8 to 1000 bosons with a Gaussian well with a core in one dimension

N identical bosons move in the one-dimensional continuum at zero total momentum, with H = Σpᵢ²/2m + Σv(rᵢⱼ) and
v(r) = 90 exp(−(r/0.3)²) − 30 exp(−r²).
Units are ħ = m = 1. Bound ε, the ground-state energy divided by the number of pairs N(N − 1)/2, for N = 8, 20, 40 and 1000.

Bounds are rounded outwards (lower ones down, upper ones up), as are the terms that add up to them. Percentages come from the printed numbers.

H is the sum over pairs of h = ap² + v with a = 2/N, so ε is at least h's lowest level (Hall–Post). Averaging over triples or quadruples instead needs the ground state of three or four bosons with ħ²/m = 3a/2 or 2a, which Temple's inequality can enclose. A real state also has a structure factor S(q) = 1 + (N − 1)⟨exp(iq·r)⟩ ≥ 0, which the pair problem ignores. Any φ with a positive Fourier transform makes use of it: Σφ(rᵢⱼ) ≥ −Nφ(0)/2, so ε is at least the lowest level of h − φ, less φ(0)/(N − 1). For φ = Σc exp(−(r/b)²) the condition is Σcb exp(−b²q²/4) > 0, which is checked for all q. From above, a Gaussian in which r has variance s gives ε ≤ a/4s + 90/√(1 + 2s/0.3²) − 30/√(1 + 2s), and a Hartree state puts every particle in one even orbital of freer shape.

N = 8. At a = 0.25, ε ≥ −13.878. Three bosons could give at most −31.620/3, but no gain was certified. Four bosons could give at most −49.880/6, but no gain was certified. The lowest level of h has S(4.34) ≈ −4.31, which no real state can have. With φ = 143.4 exp(−(r/0.46)²) − 103 exp(−(r/0.64)²), ε ≥ −2.753 − 40.4/7 ≥ −8.525 (0.2 s). With φ = 41.4 exp(−(r/0.42)²) + 79 exp(−(r/0.6)²) − 119.9 exp(−(r/0.84)²) + 30 exp(−(r/1.2)²), ε ≥ −3.410 − 30.5/7 ≥ −7.768 (0.6 s). With six Gaussians, ε ≥ −2.839 − 33.5/7 ≥ −7.625 (0.8 s). At s = 6.37, ε ≤ 0.010 − 0.555 = −0.545, and the Hartree state gives −0.559.

N = 20. At a = 0.1, ε ≥ −15.729. Three bosons could give at most −36.843/3, but no gain was certified. Four bosons could give at most −59.430/6, but no gain was certified. The lowest level of h has S(4.65) ≈ −14.9, which no real state can have. With φ = 186.3 exp(−(r/0.43)²) − 133.5 exp(−(r/0.6)²), ε ≥ −3.161 − 52.8/19 ≥ −5.940 (0.4 s). With φ = 69.9 exp(−(r/0.3)²) + 31.2 exp(−(r/0.43)²) − 7.2 exp(−(r/0.6)²) − 34.9 exp(−(r/0.86)²), ε ≥ −1.434 − 59/19 ≥ −4.540 (0.7 s). With six Gaussians, ε ≥ −1.008 − 53.3/19 ≥ −3.814 (1 s). At s = 6.27, ε ≤ 0.004 − 0.555 = −0.551, and the Hartree state gives −0.567.

N = 40. At a = 0.05, ε ≥ −16.720. Three bosons could give at most −39.675/3, but no gain was certified. Four bosons could give at most −64.555/6, but no gain was certified. The lowest level of h has S(4.87) ≈ −33.3, which no real state can have. With φ = 226.8 exp(−(r/0.41)²) − 163.1 exp(−(r/0.57)²), ε ≥ −4.019 − 63.7/39 ≥ −5.653 (0.7 s). With φ = 80.2 exp(−(r/0.29)²) + 1.6 exp(−(r/0.41)²) + 28.2 exp(−(r/0.57)²) − 48.7 exp(−(r/0.82)²), ε ≥ −1.390 − 61.3/39 ≥ −2.962 (0.9 s). With six Gaussians, ε ≥ −0.928 − 59.4/39 ≥ −2.452 (1.7 s). At s = 6.24, ε ≤ 0.003 − 0.555 = −0.552, and the Hartree state gives −0.569.

N = 1000. At a = 0.002, ε ≥ −18.761. The lowest level of h has S(5.21) ≈ −972, which no real state can have. With φ = 171 exp(−(r/0.38)²) − 106 exp(−(r/0.54)²), ε ≥ −8.083 − 65/999 ≥ −8.149 (1.2 s). With φ = 46 exp(−(r/0.27)²) + 51.7 exp(−(r/0.38)²) + 20 exp(−(r/0.54)²) − 55.4 exp(−(r/0.77)²), ε ≥ −2.409 − 62.3/999 ≥ −2.472 (2.0 s). With six Gaussians, ε ≥ −1.138 − 61.1/999 ≥ −1.200 (3.1 s). At s = 6.21, ε ≤ 0.001 − 0.555 = −0.554, and the Hartree state gives −0.572.

Summary. The Hall–Post gap runs up to the Hartree bound, so it includes that state's own error. It is relative to the Hartree state's binding energy, and the next column gives the share of it that this step closes.
N | Hall–Post gap | φ | energy per particle
8 | 2383% | 47% | [−26.69, −1.956]
20 | 2674% | 79% | [−36.24, −5.386]
40 | 2838% | 88% | [−47.82, −11.09]
1000 | 3180% | 97% | [−599.4, −285.7]